Casimir inequalities for the spin-1 Heisenberg two-leg ladder

Each cell n ∈ ℤ has spins aₙ and bₙ of length 1 (ħ = 1), and

H = Σₙ [aₙ·aₙ₊₁ + bₙ·bₙ₊₁ + aₙ·bₙ].

Bound the ground-state energy per cell, e, in exact rationals by adding angular momenta.

Bounds and percentage ranges are rounded outwards (lower ends down, upper ends up), but a fraction's decimal after ≈ is rounded to the nearest. The gap and percentages come from the printed bounds.

Averaged over n, let x = ⟨aₙ·aₙ₊₁ + bₙ·bₙ₊₁⟩/2 and y = ⟨aₙ·bₙ⟩, so that e = 2x + y. A block here is two groups of spins, with one coupling inside each and one between them. The pairs in a group of total length A add up to [A(A + 1) − Σs(s + 1)]/2, and groups of lengths A ≥ B have a scalar product in [−B(A + 1), AB]. A block's lowest level, averaged over its images under the lattice's symmetries, is a linear inequality on the means, and a linear program combines these.

Single bonds give x ≥ −2 and y ≥ −2, so e ≥ −4 − 2 = −6.

Blocks of three spins:
- a₂·(a₁ + a₃) ≥ −1×(2 + 1), so x ≥ −3/2 (the last optimum had −2).
- a₁·(b₁ + a₂) ≥ −1×(2 + 1), so x + y ≥ −3 (was −4).
Then e = x + (x + y) ≥ −3/2 − 3 = −9/2 = −4.5. An optimal point is x = −3/2, y = −3/2.

Blocks of four spins:
- a₂·(a₁ + b₂ + a₃) ≥ −1×(3 + 1), so 2x + y ≥ −4 (was −9/2).
Then e = (2x + y) ≥ −4. An optimal point is x = −1, y = −2. Such blocks of five or six gain nothing in x and y alone.

All two-group blocks of up to six among seven consecutive spins (ordered a₁, b₁, a₂, …), with 7 unknowns, stay at −4.

From above, take products of blocks in which two groups at full length are coupled to their least total spin. The projection theorem gives the moments, and a bond between blocks has their product. Periods of 1, 2, 3 and 4 cells were searched.
- Single spins, repeated every two cells: point a₁, b₂ up and b₁, a₂ down. Then x = −1 and y = −1, so e ≤ −3.
- Pairs: nothing lower was found.
- Up to five spins, repeated every four cells: couple a₁ + b₂ + a₃ (spin 3) with a₂ to total spin 2, pointing up, so that, for example, ⟨a₁·a₂⟩ = −4/3, ⟨aᶻ₁⟩ = 8/9 and ⟨aᶻ₂⟩ = −2/3; likewise b₃ + a₄ + b₅ with b₄, pointing down. Then x = (−4×4/3 − 4×64/81)/8 = −86/81 and y = (−2×64/81 − 2×4/3)/4 = −86/81, so e ≤ −86/27 ≈ −3.1852.

Numerically, locally translation-invariant density matrices on 7 spins certify e ≥ −3.895 (0.5 s for the best cluster tried), and a matrix-product state of bond dimension 32 certifies e ≤ −3.755 (0.9 s). The gap between the rational bounds −4 and −86/27 is 0.815, about 22% of |e| ≈ 3.755. By the numerical bounds, the rational lower bound's own error is 12 to 31% of that gap.

The matrix-product state has x = −1.222 and y = −1.311 (uncertified).

With coupling J on the y bonds, e = 2x + Jy. The inequalities above give:

J | optimal x, y | e ≥
0 to 1 | −3/2, −1 | −3 − J
1 to 4 | −1, −2 | −2 − 2J